Closed-form bounds for a benzenoid C₂₆H₁₆ hydrocarbon of six rings in the Hubbard model

The molecule is C₂₆H₁₆, with the SMILES c1ccc2cc3c(cc2c1)c1ccccc1c1ccc2ccccc2c13. Its 26 carbons, numbered in that order, have one π orbital each, and the 31 bonds are 1–2–…–10, 11–12–…–26, 1–10, 4–9, 6–26, 7–11, 11–16, 17–26 and 20–25. The Hamiltonian is H = −t Σ hᵢⱼ + U Σ nᵢ↑nᵢ↓, where hᵢⱼ = Σσ (c†ᵢσ cⱼσ + h.c.) hops along a bond. Here t = 1 and U = 4, so energies are in units of t.

We bracket E₀, the lowest energy of this finite lattice model with 26 π electrons, from the bond graph and its spectrum. Working figures are rounded, while bounds come from interval arithmetic.

Bounds are rounded outwards (lower ones down, upper ones up), and working figures to the nearest. Gaps and percentages come from the printed bounds.

The graph is bipartite, with the 13 atoms 1, 3, 5, 7, 9, 12, 14, 16, 18, 20, 22, 24 and 26 on one sublattice and 13 on the other, so by Lieb's theorem the ground state has spin 0. Its adjacency matrix A has no zero eigenvalues, and the eigenvalues are ±x, where y = x² solves y¹³ − 31y¹² + 419y¹¹ − … − 400 = 0. So x = 2.5922, 2.2769, 2.1514, 1.7624, 1.6737, 1.4142, 1.3013, 1.1978, 1.1600, 0.9018, 0.8225, 0.6303 and 0.4466. Dropping the repulsion gives E₀ ≥ −2Σx ≥ −36.663.

Langer and Mattis's bound splits H − 26 by spin, into two copies of Tσ + Σsᵢ(nᵢσ − ½), where Tσ is one spin's hopping and sᵢ = 2nᵢ,−σ − 1 = ±1 is conserved. With s the diagonal matrix of those signs, each is at least −½tr√(A² + 1 − (As + sA)). Changing sign on one sublattice reverses only the last term, so by concavity it can be dropped:
E₀ ≥ 26 − tr√(A² + 1) ≈ 26 − 2(2.7784 + 2.4868 + 2.3725 + 2.0263 + 1.9497 + 1.7320 + 1.6412 + 1.5604 + 1.5315 + 1.3466 + 1.2948 + 1.1821 + 1.0952) = −19.9950, and the certified bound is E₀ ≥ −19.995.

Counting closed walks avoids the eigenvalues. From tr A² = 62, Jensen's inequality gives E₀ ≥ 26 − 26√(31/13 + 1) ≥ −21.834. The graph has 31 bonds, 46 two-bond paths, 70 three-bond paths, 10 three-armed stars and six 6-cycles, so tr A⁴ = 2×31 + 4×46 = 246 and tr A⁶ = 2×31 + 12×46 + 6×70 + 12×10 + 12×6 = 1226. The Gauss rule with these moments of y = x² has nodes at the roots of 319y² − 2078y + 1937, 1.1272 and 5.3869, with weights 18.3251 and 7.6749. It can only overestimate √(y + 1), whose fourth derivative is negative, so E₀ ≥ −20.124, which recovers 93% of the 1.839 that Jensen lost.

For upper bounds, let the two spins fill the negative levels of −A with opposite staggered potentials ±Δ. At Δ = 1.5, with ω = √(x² + Δ²), each eigenvalue ±x contributes −x²/ω to the hopping energy and Δ/ω to the total staggered moment.

x | eigenvalues | ω | x²/ω | Δ/ω
2.5922 | 2 | 2.9949 | 2.2436 | 0.5009
2.2769 | 2 | 2.7266 | 1.9014 | 0.5501
2.1514 | 2 | 2.6227 | 1.7648 | 0.5719
1.7624 | 2 | 2.3143 | 1.3421 | 0.6481
1.6737 | 2 | 2.2475 | 1.2464 | 0.6674
1.4142 | 2 | 2.0615 | 0.9701 | 0.7276
1.3013 | 2 | 1.9858 | 0.8527 | 0.7554
1.1978 | 2 | 1.9196 | 0.7474 | 0.7814
1.1600 | 2 | 1.8962 | 0.7096 | 0.7911
0.9018 | 2 | 1.7502 | 0.4647 | 0.8570
0.8225 | 2 | 1.7107 | 0.3955 | 0.8768
0.6303 | 2 | 1.6270 | 0.2442 | 0.9219
0.4466 | 2 | 1.5651 | 0.1274 | 0.9584

The hopping energy is −26.0198, and the moment per atom is m = 0.73908. Each atom's double occupancy is (1 − mᵢ²)/4, and uneven moments only lower the total, so this spin-density wave's repulsion is at most 26(1 − m²) ≈ 11.7978, and E₀ ≤ −14.222. A self-consistent unrestricted determinant reaches −14.261, with |n↑ − n↓| = 0.77 (3, 5, 8, 10, 19, 21), 0.76 (1, 2, 12, 13, 14, 15, 18, 22, 23, 24), 0.68 (7, 11, 16, 17, 26) and 0.67 (4, 6, 9, 20, 25) on the atoms in brackets.

The free determinant Φ can also be mixed with Σ(nᵢ↑ − ½)(nᵢ↓ − ½)Φ. Φ's bond orders pᵢⱼ = (sign A)ᵢⱼ run from 0.427 on 7–11 to 0.742 on 18–19. Before rounding, they have Σp⁴ = 4.4034 over all pairs and Σp³ = 6.8255 over bonds. By Wick's theorem the new state has norm² v = (26 + 2×4.4034)/16 = 2.1754, and lies (36.6622 + 2×6.8255)/(4v) = 5.7821 above Φ. This two-state mixture has about −10.6622 + 2.89105 − √(2.89105² + 16v), and gives E₀ ≤ −14.341.

A product of singlets puts the six-electron ground state on the hexagons {1, 2, 3, 4, 9, 10}, {11, 12, 13, 14, 15, 16} and {17, 18, 19, 20, 25, 26} (at most −3.6687 each) and the two-electron one on 5–6, 7–8, 21–22 and 23–24 (2 − √8 = −0.8284 each). The other nine bonds average to zero, so E₀ ≤ −14.319.

With the two-state mixture, −19.995 ≤ E₀ ≤ −14.341, a gap of 39% of that state's binding energy from separate atoms. The ground state is also a trial state at any other U′, with energy E₀ + (U′ − 4)D, where D = Σ⟨nᵢ↑nᵢ↓⟩. Langer and Mattis's bound is −33.596 at U′ = 0.5 and −9.105 at U′ = 12.5, so (−9.105 + 14.341)/8.5 ≤ D ≤ (−14.341 + 33.596)/3.5. The mean double occupancy D/26 therefore lies between 0.023 and 0.212.